Cluster expansion of a lattice gas on the centred square lattice: how to share the energy among clusters

The infinite centred square lattice consists of the integer points (x, y), of type A where x + y is even and B where it is odd, with metric R² = x² + y². Each site has an occupation n = 0 or 1, and H = Σ V nᵢnⱼ + Σ W nᵢnⱼnₖ − Σ μ nᵢ, counting each pair once, with couplings labelled by symmetry class. W₁ acts on every image of the right triangle (0,0), (1,0), (0,1) (2 per site). W₂ acts on every image of the right triangle (0,0), (1,0), (1,1) (2 per site).

class | R² | example | pairs per site
1 | 1 | (0,0) to (1,0), A–B | 2
2 | 2 | (0,0) to (1,1), A–A | 1
2′ | 2 | (1,0) to (0,1), B–B | 1

Bound the ground-state energy per site, E₀, for (V₁, V₂, V₂′, W₁, W₂, μ) = (8, 2, 6, −3, −1, 8), (4, 2, 2, 1, −1, 4) and (4, 1, 1, 1, −2, 5).

With spatial averages θ = ⟨n⟩, P = ⟨nᵢnⱼ⟩ and T = ⟨nᵢnⱼnₖ⟩, the energy per site is E = 2V₁P₁ + V₂P₂ + V₂′P₂′ + 2W₁T₁ + 2W₂T₂ − (1/2)μθ_A − (1/2)μθ_B. If a cluster's energy ε averages to E over its symmetry images, then E₀ ≥ min ε. Equal shares divide each coefficient by the number of such terms in the cluster. Optimized shares, from a linear program, move weight between terms that are congruent under the lattice's symmetries. Consistent marginals also allow differences of congruent products that are not in H, which average to zero too. Every bound is checked exactly on all states. The clusters need not be nested, and a site's letter also stands for its value.

sites | cluster | terms in θ_A, θ_B, P₁, P₂, P₂′, T₁, T₂ | states up to symmetry
4 | a (0,0), b (1,0), c (0,1), d (1,1) | 2, 2, 4, 1, 1, 2, 2 | 9
9 | a (0,−1), b (1,−1), c (2,−1), d (0,0), e (1,0), f (2,0), g (0,1), k (1,1), l (2,1) | 4, 5, 12, 4, 4, 8, 8 | 102
10 | a (1,−1), b (2,−1), c (0,0), d (1,0), e (2,0), f (−1,1), g (0,1), k (1,1), l (−1,2), m (0,2) | 6, 4, 12, 7, 3, 6, 10 | 312
13 | a (1,−1), b (0,0), c (1,0), d (2,0), e (−1,1), f (0,1), g (1,1), k (2,1), l (3,1), m (0,2), o (1,2), p (2,2), r (1,3) | 9, 4, 16, 12, 4, 8, 16 | 1236

The 4-site cluster can be checked by hand. The table below lists its states up to symmetry, with their sums of the terms in θ_A, θ_B, P₁, P₂, P₂′, T₁, T₂, and their energies.
For (8, 2, 6, −3, −1, 8), equal shares for (θ_A, θ_B, P₁, P₂, P₂′, T₁, T₂) are (−2, −2, 4, 2, 6, −3, −1), which gives ε₁ ≥ −2.
For (4, 2, 2, 1, −1, 4), equal shares are (−1, −1, 2, 2, 2, 1, −1), which gives ε₂ ≥ −1.
For (4, 1, 1, 1, −2, 5), equal shares are (−5/4, −5/4, 2, 1, 1, 1, −2), which gives ε₃ ≥ −3/2.

abcd | sums of its terms | ε₁ | ε₂ | 4ε₃
0000 | 0, 0, 0, 0, 0, 0, 0 | 0 | 0 | 0
0001 | 1, 0, 0, 0, 0, 0, 0 | −2 | −1 | −5
0010 | 0, 1, 0, 0, 0, 0, 0 | −2 | −1 | −5
0011 | 1, 1, 1, 0, 0, 0, 0 | 0 | 0 | −2
0110 | 0, 2, 0, 0, 1, 0, 0 | 2 | 0 | −6
0111 | 1, 2, 2, 0, 1, 1, 0 | 5 | 4 | 9
1001 | 2, 0, 0, 1, 0, 0, 0 | −2 | 0 | −6
1011 | 2, 1, 2, 1, 0, 0, 1 | 3 | 2 | −3
1111 | 2, 2, 4, 1, 1, 2, 2 | 8 | 8 | 12

For (8, 2, 6, −3, −1, 8), take particles on type A and vacancies on type B. Its moments (θ_A, θ_B, P₁, P₂, P₂′, T₁, T₂) are (1, 0, 0, 1, 0, 0, 0), so E₀ ≤ −2. The table gives a lowest state of each cluster under equal shares, and its lower bounds. Gaps, in brackets, are relative to the ordering energy (a uniformly random configuration’s energy minus this one’s), 1 + 2 = 3. Consistent marginals gain nothing over optimized shares on these clusters. An entry “same” repeats the bound to its left.

sites | lowest state | equal | optimized
4 | 0001 | −2 | same
9 | 101000101 | −16/5 (40%) | −2
10 | 0110000110 | −64/21 (35%) | −2
13 | 0010100010100 | −26/9 (30%) | −2

So E₀ = −2. On 9 sites equal shares pick 101000101, which, averaged over the cluster's symmetries, gives ⟨e⟩ = 0 but ⟨a⟩ = 1, although these are congruent.

For (4, 2, 2, 1, −1, 4), take particles only at (1,0), with periods (2,0), (0,2) (4-site √2×√2 cell). Its moments are (0, 1/2, 0, 0, 0, 0, 0), so E₀ ≤ −1. Gaps, in brackets, are relative to the ordering energy, 1 + 1 = 2. Consistent marginals gain nothing over optimized shares on these clusters.

sites | lowest state | equal | optimized
4 | 0001 | −1 | same
9 | 101000101 | −8/5 (30%) | −1
10 | 0110000110 | −29/21 (19%) | −1
13 | 0010100010100 | −13/9 (22%) | −1

So E₀ = −1.

For (4, 1, 1, 1, −2, 5), take the structure found for (8, 2, 6, −3, −1, 8). Its moments are (1, 0, 0, 1, 0, 0, 0), so E₀ ≤ −3/2. Gaps, in brackets, are relative to the ordering energy, −1/4 + 3/2 = 5/4. Consistent marginals gain nothing over optimized shares on these clusters.

sites | lowest state | equal | optimized
4 | 0110 | −3/2 | same
9 | 101000101 | −2 (40%) | −3/2
10 | 0110000110 | −163/84 (35%) | −3/2
13 | 0010100010100 | −65/36 (24%) | −3/2

So E₀ = −3/2.

The linear programs for the two largest clusters took 0.1 s on 10 sites and 0.5 s on 13 sites.